A spin-4 Bose gas with collision energies 8, 5, 4, 0, 5: bounds for all particle numbers

N bosons of spin f = 4 share one spatial mode, so each has 9 states. With n_F the number of pairs of total spin F = 0, 2, 4, 6, 8,
H = 8 n₀ + 5 n₂ + 4 n₄ + 5 n₈.
Bound the ground-state energy E_N for every N, and the energy per pair e = lim 2E_N/N².

Bounds are rounded outwards (lower ones down, upper ones up). Gaps and percentages come from the printed numbers, and pair fractions are rounded to sum to 1.

The energy per pair is linear in the fractions x_F of pairs with each F, and any condensate bounds it from above. In one Zeeman state the x_F are squared Clebsch–Gordan coefficients, and the energies are about 5 for |4⟩, 2.667 for |3⟩, 3.413 for |2⟩, 3.760 for |1⟩ and 4.161 for |0⟩. The lowest has x = (0, 0, 0, 7/15, 8/15). Among all superpositions of two Zeeman states, the following have the two lowest interior minima. The state √p |3⟩ + √(1 − p) |−1⟩ has at most (8/3) p² + 3.7596 (1 − p)² + (630/143) p(1 − p), which is at most 2.561 at p = 0.77. The state √p |3⟩ + √(1 − p) |−2⟩ has (8/3) p² + (488/143) (1 − p)² + (2033/429) p(1 − p), which is 102647/39468 ≤ 2.601 at p = 179/230. Varying all 9 amplitudes gives e ≤ 2.538, with x ≈ (0, 0.117, 0.028, 0.487, 0.368).

For k = 1, …, 8, the rank-k multipole's square, N + 2 Σ R_k(F) n_F with the 6j symbol R_k(F) = 9{4 4 F; 4 4 k}, isn't negative. So G_k = Σ R_k(F) x_F ≥ −1/(N − 1), which tends to 0. Minimizing over the x_F under such conditions bounds e from below. Start from e ≥ 0 at x₆ = 1, and each time impose the violated one that gains most. Bounds come from the unrounded minima.
1. G₂ = (1540 x₀ + 883 x₂ − 230 x₄ − 791 x₆ + 784 x₈)/1540 is −0.514 there. Imposing G₂ ≥ 0 gives e ≥ 2.362, at x₂ ≈ 0.473 and x₆ ≈ 0.527. In its place, G₃ (which was −0.15) would give 0.983.
2. G₃ = (−770 x₀ − 167 x₂ + 365 x₄ − 119 x₆ + 196 x₈)/770 is −0.184 there. Imposing G₃ ≥ 0 gives e ≥ 2.478, at x₂ ≈ 0.103, x₆ ≈ 0.504 and x₈ ≈ 0.393. In its place, G₆ (which was −0.13) would give 2.438 and G₁ (which was −0.38) would give 2.432.
All 8 now hold. As Σ x_F = 1,
8 x₀ + 5 x₂ + 4 x₄ + 5 x₈ = 647/261 + (1210/261) G₂ + (55/87) G₃ + (44/29) x₀ + (111/58) x₄,
so for every N, (647/261) N(N − 1) − (1375/261) N ≤ 2E_N ≤ 2.538 N(N − 1).

Unrounded, the best condensate has G₁ ≈ 0.20, G₂ ≈ 0.00045, G₃ ≈ 0.0060, G₄ ≈ 0.19, G₅ ≈ 0.26, G₆ ≈ 0.054, G₇ ≈ 0.067, G₈ ≈ 0.065. With its energy rounded up to 2.538, the excess of 0.06 over 2.478 comes from the certificate's terms (multiplier times value in the unrounded state), led by (111/58)·0.0276 for x₄ (88%), (55/87)·0.00600 for G₃ (6%) and (1210/261)·0.000454 for G₂ (4%). The other 2% is rounding.

Any q of the bosons have at least the q-particle ground energy, so that energy per pair also bounds e. It can be taken for the plain H, or after subtracting the best multiples of the G_k.
q | levels | e ≥, plain | e ≥, with G_k | gap | time
2 | 5 | 0.000 | 2.478 | 6.8% | <1 ms
3 | 13 | 1.276 | 2.478 | 6.8% | 70 ms
4 | 33 | 1.674 | 2.478 | 6.8% | 0.1 s
6 | 151 | 1.992 | 2.484 | 6.1% | 0.3 s
8 | 526 | 2.146 | 2.493 | 5.1% | 0.8 s
Gaps are shares of 154/45 − 2.538, the gain over the mean pair energy. So 2.493 ≤ e ≤ 2.538, with the lower bound from the row q = 8, whose own certificate isn't printed. With the energy capped at that upper bound, the linear program proves that the optimal condensate has x₀ ≤ 0.033 and a spin per boson, √(20 G₁), of 1.88 to 2.94.

At finite N, the bounds on E_N are:
N | ≥ (same certificate) | ≥ (linear program at this N) | ≤ (diagonalization) | ≤ (condensate)
6 | 21.3 | 21.6 | 29.9 | 38.1
8 | 48.3 | 48.3 | 60.2 | 71.1
9 | 65.5 | 65.5 | 79.2 | 91.4
12 | 132.0 | 132.0 | 151.3 | 167.6
16 | 255.3 | 255.3 | 282.7 | 304.6